A particle in a polyomino of 21 squares

· · · A · · ·
B C D E · · ·
F G H I J K L
M N O P · · ·
Q R S · · · ·
T · U · · · ·

A to U are unit squares. Bound the lowest eigenvalue λ of the continuum −∇² in the lettered region, with ψ = 0 on its walls. Which shared edges matter most to the lower bound?

Bounds are rounded outwards (lower ones down, upper ones up). Gaps and losses come from the printed bounds.

Enlarging the region lowers λ, so the enclosing 7×6 box gives λ ≥ π²(1/49 + 1/36) ≥ 0.4755. Rounding it into a disc of the same area 21 also lowers it (Faber–Krahn), so λ ≥ 2.4048²π/21 ≥ 0.8651. Along a wall-to-wall chord of length ℓ, the kinetic energy is at least π²/ℓ² per unit probability. Summed over the axis-parallel chords through a point, 1/ℓ² is 1/49 + 1/25 = 74/1225 in F and H; 1/49 + 1/16 = 65/784 in G and I; 1/25 + 1/16 = 41/400 in B, D, M and O; 1/16 + 1/16 = 1/8 in C, E, N and P; 1/25 + 1/9 = 34/225 in Q and S; 1/16 + 1/9 = 25/144 in R; and no less in A, J, K, L, T and U. So λ ≥ 74π²/1225 ≥ 0.5962.

The inscribed 4×3 rectangle BCDEFGHIMNOP gives λ ≤ 25π²/144 ≤ 1.714. A better trial state mixes the normalized ground states of two rectangles, each extended by zero: u₁ on BCDEFGHIMNOP (4×3, level 1.714) and u₂ on BCDFGHMNOQRS (3×4, level 1.714). Where they overlap, (∫uᵢuⱼ, ∫∇uᵢ·∇uⱼ) is (0.794, 0.980) for u₁u₂. These are rounded to the safe side, and ψ = u₁ + u₂ has ∫ψ² ≥ 3.588 and ∫|∇ψ|² ≤ 5.388, so λ ≤ 1.502.

Hersch's method gives each shared edge its own number p, and adds p∫ψ² over that edge to the energy on one side and −p∫ψ² on the other, which changes nothing in total. Each square then separates into intervals with these Robin coefficients at their ends (∞ at walls), and λ is at least the lowest square's level. The table gives each interval's two coefficients and its ground state, with rounded constants and coordinates measured within the square, and adds up the exact levels, each rounded down.

square | x ends: ground state | y ends: ground state | level ≥
A | (∞, ∞): sin(πx) | (−2.95, ∞): sinh(2.93(1−y)) | 9.869 − 8.605 = 1.264
B | (∞, −0.78): sin(0.795x) | (−0.77, ∞): sin(0.812(1−y)) | 0.631 + 0.659 = 1.290
C | (0.78, −0.02): cos(0.767x − 0.79) | (−0.76, ∞): sin(0.828(1−y)) | 0.588 + 0.686 = 1.274
D | (0.02, 0.42): cos(0.624x − 0.032) | (−0.69, ∞): sin(0.935(1−y)) | 0.389 + 0.874 = 1.263
E | (−0.42, ∞): sin(1.25(1−x)) | (−0.86, 2.95): sinh(0.515(1−y) + 0.18) | 1.551 − 0.266 = 1.285
F | (∞, −0.77): sin(0.812x) | (0, 0.77): cos(0.779y) | 0.659 + 0.607 = 1.266
G | (0.77, 0.01): cos(0.787x − 0.77) | (0.04, 0.76): cos(0.806y − 0.050) | 0.619 + 0.649 = 1.268
H | (−0.01, 0.68): cos(0.734x + 0.014) | (0.15, 0.69): cos(0.854y − 0.17) | 0.538 + 0.728 = 1.266
I | (−0.68, 2.93): sin(0.383(1−x) + 0.13) | (0.42, 0.86): cos(1.06y − 0.38) | 0.146 + 1.122 = 1.268
J | (−2.93, 2.93): exp(−2.93x) | (∞, ∞): sin(πy) | −8.585 + 9.869 = 1.284
K | (−2.93, 2.95): sinh(2.93(1−x) + 2.8) | (∞, ∞): sin(πy) | −8.585 + 9.869 = 1.284
L | (−2.95, ∞): sinh(2.93(1−x)) | (∞, ∞): sin(πy) | −8.605 + 9.869 = 1.264
M | (∞, −0.76): sin(0.828x) | (0.74, 0): cos(0.767(1−y)) | 0.686 + 0.588 = 1.274
N | (0.76, 0.12): cos(0.861x − 0.72) | (0.72, −0.04): cos(0.726y − 0.78) | 0.741 + 0.527 = 1.268
O | (−0.12, 1.09): cos(0.792x + 0.15) | (1.2, −0.15): sin(0.798y + 0.59) | 0.627 + 0.636 = 1.263
P | (−1.09, ∞): sinh(0.524(1−x)) | (∞, −0.42): sin(1.25y) | −0.275 + 1.551 = 1.276
Q | (∞, −0.54): sin(1.12x) | (2.95, −0.74): sin(0.125y + 0.042) | 1.259 + 0.015 = 1.274
R | (0.54, 0.02): cos(0.692x − 0.66) | (∞, −0.72): sin(0.891y) | 0.478 + 0.794 = 1.272
S | (−0.02, ∞): sin(1.56(1−x)) | (2.95, −1.2): sinh(1.08y + 0.38) | 2.427 − 1.161 = 1.266
T | (∞, ∞): sin(πx) | (∞, −2.95): sinh(2.93y) | 9.869 − 8.605 = 1.264
U | (∞, ∞): sin(πx) | (∞, −2.95): sinh(2.93y) | 9.869 − 8.605 = 1.264

Hence λ ≥ 1.263, set by D and O. Subdividing tightens this. Each row below uses the optimal p on its grid for the lower bound, and Rayleigh–Ritz with piecewise biquadratic functions for the upper one. Graded parts grow as 1:3:5:… from both ends.

parts per side | numbers p | functions | lower | upper | gap/upper | time
1 | 28 | 57 | 1.269 | 1.326 | 4.3% | 9 ms
2 equal | 140 | 281 | 1.288 | 1.320 | 2.4% | 20 ms
4 equal | 616 | 1233 | 1.301 | 1.317 | 1.2% | 60 ms
8 equal | 2576 | 5153 | 1.3090 | 1.3155 | 0.49% | 0.2 s
8 graded | 2576 | 5153 | 1.3116 | 1.3149 | 0.25% | 0.3 s
16 graded | 10528 | 21057 | 1.31386 | 1.31479 | 0.071% | 1.2 s

The certificate's 1.263 closes 88% of the gap between Faber–Krahn's 0.8651 and the upper bound 1.31479.

The undivided squares give 1.269 with optimal p. Here one edge at a time is held at p = 0, a plain Neumann cut, and the others are re-optimized.

edge | size of its best p | λ ≥ | loss
O–S | 1.19 | 1.161 | 0.108
O–P | 1.09 | 1.171 | 0.098
F–G | 0.77 | 1.184 | 0.085
C–G or M–N | 0.76 | 1.185 | 0.084
I–J | 2.93 | 1.188 | 0.081
D–H | 0.69 | 1.191 | 0.078
N–R | 0.73 | 1.195 | 0.074
H–I | 0.68 | 1.197 | 0.072
E–I | 0.86 | 1.236 | 0.033
S–U | 2.95 | 1.249 | 0.020
A–E | 2.95 | 1.251 | 0.018
B–C | 0.79 | 1.252 | 0.017
B–F | 0.77 | 1.253 | 0.016
M–Q | 0.74 | 1.253 | 0.016

No other edge costs more than the last row. The largest p, 2.95 at A–E (tied with three others), isn't the most needed: its two squares hold 1.3% of the best trial state, and those of O–S hold 15%.